A spin-5 Bose gas with collision energies 9, 8, 0, 2, 6, 6: bounds for all particle numbers

N bosons of spin f = 5 share one spatial mode, so each has 11 states. With n_F the number of pairs of total spin F = 0, 2, 4, 6, 8, 10,
H = 9 n₀ + 8 n₂ + 2 n₆ + 6 n₈ + 6 n₁₀.
Bound the ground-state energy E_N for every N, and the energy per pair e = lim 2E_N/N².

After allowing for any numerical error, bounds are rounded outwards (lower ones down, upper ones up), and the certificate's constant and x_F terms down. Gaps and percentages come from the printed numbers.

The energy per pair is linear in the fractions x_F of pairs with each F, and any condensate bounds it from above. In one Zeeman state the x_F are squared Clebsch–Gordan coefficients, and the energies are about 6 for |5⟩, 6 for |4⟩, 4.682 for |3⟩, 3.813 for |2⟩, 4.912 for |1⟩ and 5.180 for |0⟩. The lowest has x = (0, 0, 35/143, 168/935, 252/1235, 120/323). Among all superpositions of two Zeeman states, the following have the two lowest interior minima. The state √p |5⟩ + √(1 − p) |−2⟩ has at most 6 p² + 3.8128 (1 − p)² + (9684/2431) p(1 − p), which is at most 3.244 at p = 0.312. The state √p |5⟩ + √(1 − p) |−3⟩ has 6 p² + (398/85) (1 − p)² + (7884/2431) p(1 − p), which is at most 3.424 at p = 0.411. Varying all 11 amplitudes gives e ≤ 3.206, with x ≈ (0, 0.004, 0.248, 0.328, 0.130, 0.290).

For k = 1, …, 10, the rank-k multipole's square, N + 2 Σ R_k(F) n_F with the 6j symbol R_k(F) = 11{5 5 F; 5 5 k}, isn't negative. So G_k = Σ R_k(F) x_F ≥ −1/(N − 1), which tends to 0. Minimizing over the x_F under such conditions bounds e from below. Start from e ≥ 0 at x₄ = 1, and each time impose the violated one that gains most. Bounds come from the unrounded minima.
1. G₁ = (−30 x₀ − 27 x₂ − 20 x₄ − 9 x₆ + 6 x₈ + 25 x₁₀)/30 is −2/3 there. Imposing G₁ ≥ 0 gives e ≥ 2.666, at x₄ = 5/9 and x₁₀ = 4/9. In its place, G₄ (which was −0.46) would give 1.496 and G₇ (which was −0.41) would give 1.054.
2. G₄ = (234 x₀ + 36 x₂ − 107 x₄ + 36 x₆ + 36 x₈ + 36 x₁₀)/234 is −0.186 there. Imposing G₄ ≥ 0 gives e ≥ 2.881, at x₄ = 36/143, x₆ = 115/286 and x₁₀ = 9/26. In its place, G₇ (which was −0.23) would give 2.844.
3. G₅ = (−156 x₀ + 22 x₂ + 40 x₄ − 59 x₆ + 66 x₈ + 9 x₁₀)/156 is −0.0676 there. Imposing G₅ ≥ 0 gives e ≥ 3.129, at x₄ ≈ 0.252, x₆ ≈ 0.340, x₈ ≈ 0.111 and x₁₀ ≈ 0.297.
All 10 now hold. As Σ x_F = 1,
9 x₀ + 8 x₂ + 2 x₆ + 6 x₈ + 6 x₁₀ ≥ 3.1287 + 2.118 G₁ + 5.814 G₄ + 3.671 G₅ + 5.8463 x₀ + 5.3653 x₂,
so for every N, 3.1287 N(N − 1) − 11.603 N ≤ 2E_N ≤ 3.206 N(N − 1). This certificate is rounded. The unrounded one, which isn't printed, proves the stronger 3.129.

Unrounded, the best condensate has, for k ≤ 8, G₁ ≈ 0.00010, G₂ ≈ 0.024, G₃ ≈ 0.25, G₄ ≈ 0.0023, G₅ ≈ 0.012, G₆ ≈ 0.056, G₇ ≈ 0.043, G₈ ≈ 0.16. With its energy rounded up to 3.206, the excess of 0.0773 over 3.1287 comes from the certificate's terms (multiplier times value in the unrounded state), led by 3.671·0.0118 for G₅ (56%), 5.3653·0.00374 for x₂ (26%) and 5.814·0.00227 for G₄ (17%). The other 1% is rounding and smaller terms.

Any q of the bosons have at least the q-particle ground energy, so that energy per pair also bounds e. It can be taken for the plain H, or after subtracting the best multiples of the G_k.
q | levels | e ≥, plain | e ≥, with G_k | gap | time
2 | 6 | 0.000 | 3.129 | 5.6% | 1 ms
3 | 18 | 0.969 | 3.129 | 5.6% | 0.1 s
4 | 55 | 1.875 | 3.129 | 5.6% | 0.2 s
6 | 338 | 2.220 | 3.129 | 5.6% | 0.6 s
Gaps are shares of 101/22 − 3.206, the gain over the mean pair energy. So 3.129 ≤ e ≤ 3.206, with the lower bound from the unrounded certificate. With the energy capped at that upper bound, the linear program proves that the optimal condensate has x₀ ≤ 0.014 and a spin per boson, √(30 G₁), of at most 1.05.

At finite N, the bounds on E_N are:
N | ≥ (same certificate) | ≥ (linear program at this N) | ≤ (diagonalization) | ≤ (condensate)
5 | 2.2 | 17.0 | 22.0 | 32.1
6 | 12.1 | 29.1 | 33.4 | 48.1
8 | 41.1 | 61.9 | 72.2 | 89.8
9 | 60.4 | 82.6 | 94.3 | 115.5
12 | 136.8 | 162.0 | 182.8 | 211.6